A renormalized lower bound for a spin-½ chain with XX, XZ, ZX and Z terms

Each site n ∈ ℤ has a spin ½, with Pauli matrices Xₙ, Yₙ, Zₙ, and

H = Σₙ [XₙXₙ₊₁ − 0.5 (XₙZₙ₊₁ + ZₙXₙ₊₁) − Zₙ].

Bound the ground-state energy per site, e, by consistent marginals that a matrix-product tensor compresses.

Bounds are rounded outwards (lower ones down, upper ones up). Gaps come from the printed numbers.

Take the matrix-product state with A(↑) = [[25, −2], [2, −12]] and A(↓) = [[4, 13], [−13, −3]]. On the entries 11, 12, 22 of a symmetric M, its transfer map M → ΣAMAᵀ is [[641, 4, 173], [−2, −485, −15], [173, 30, 153]], with leading eigenvalue 696.04. Contracting with the left and right fixed points [[0.759, 0.004], [0.004, 0.241]] and [[0.759, −0.004], [−0.004, 0.241]] (shown rounded) gives ⟨XₙXₙ₊₁⟩ = −0.4352, ⟨XₙZₙ₊₁⟩ = 0.3626, ⟨ZₙXₙ₊₁⟩ = 0.3626 and ⟨Zₙ⟩ = 0.6790, so e ≤ −1.4768. Bond dimension χ = 32 gives e ≤ −1.48141. The best product state found has −1.42539, which puts the correlation energy at about 0.05602. Gaps to −1.48141, in brackets below, are fractions of that.

Minimizing the energy over density matrices of a window whose left and right marginals agree gives e ≥ −1.733 on 2 sites (449%), −1.567 on 3 (153%), −1.528 on 4 (83%), −1.510 on 5 (51%), −1.501 on 6 (35%) and −1.495 on 7 (24%), the last in 2 s.

Beyond six sites, keep only ω = (1⊗W⊗1)ρ(1⊗W⊗1)ᵀ, of side 4χ², where W sends the inner spins to the product of their matrices: ↑↑ → [[621, −26], [26, 140]], ↑↓ → [[126, 331], [164, 62]], ↓↑ → [[126, −164], [−331, 62]], ↓↓ → [[−153, 13], [−13, −160]], and so on. If R and L multiply in one more spin's matrix on the right and on the left, the next length's ω′ ⪰ 0 has tr_right ω′ = (1⊗R)ω(1⊗R)ᵀ and tr_left ω′ = (L⊗1)ω(L⊗1)ᵀ. The true state meets all these conditions whatever the tensor, so each entry below is a lower bound on e. A column ends when it stalls, closes the gap or reaches a preset length.

sites | side of ρ | the tensor above | a χ = 3 tensor with energy −1.4793 | a χ = 4 tensor with energy −1.48133
8 | 256 | −1.492 (19%), 0.1 s | −1.492 (19%), 0.4 s | −1.492 (19%), 2 s
12 | 4096 | −1.4857 (7.7%), 0.2 s | −1.4854 (7.1%), 1 s | −1.4854 (7.1%), 9 s
16 | 65536 | −1.4839 (4.4%), 0.3 s | −1.4834 (3.6%), 2 s | −1.4834 (3.6%), 16 s
24 | 2²⁴ | −1.4830 (2.8%), 0.5 s | −1.48210 (1.2%), 3 s | −1.48206 (1.2%), 34 s
32 | 2³² | −1.4829 (2.7%), 0.6 s | −1.48174 (0.59%), 4 s | not run

Compression leaves a gap of 0.00033 at best in this table, 41 times smaller than the 0.01359 of seven full sites. A random χ = 2 tensor gives −1.492 (19%) on 12 sites. Altogether −1.48174 ≤ e ≤ −1.48141. The lower bound comes from the table's entry for 32 sites and χ = 3, and the upper from the state with χ = 32, by separate certificates that are not printed.

uncertified mean | optimum on 32 sites, χ = 3 | a trial state of large χ
XₙXₙ₊₁ | −0.4788 | −0.4734
XₙZₙ₊₁ | 0.3755 | 0.3757
ZₙXₙ₊₁ | 0.3755 | 0.3757
Zₙ | 0.6275 | 0.6323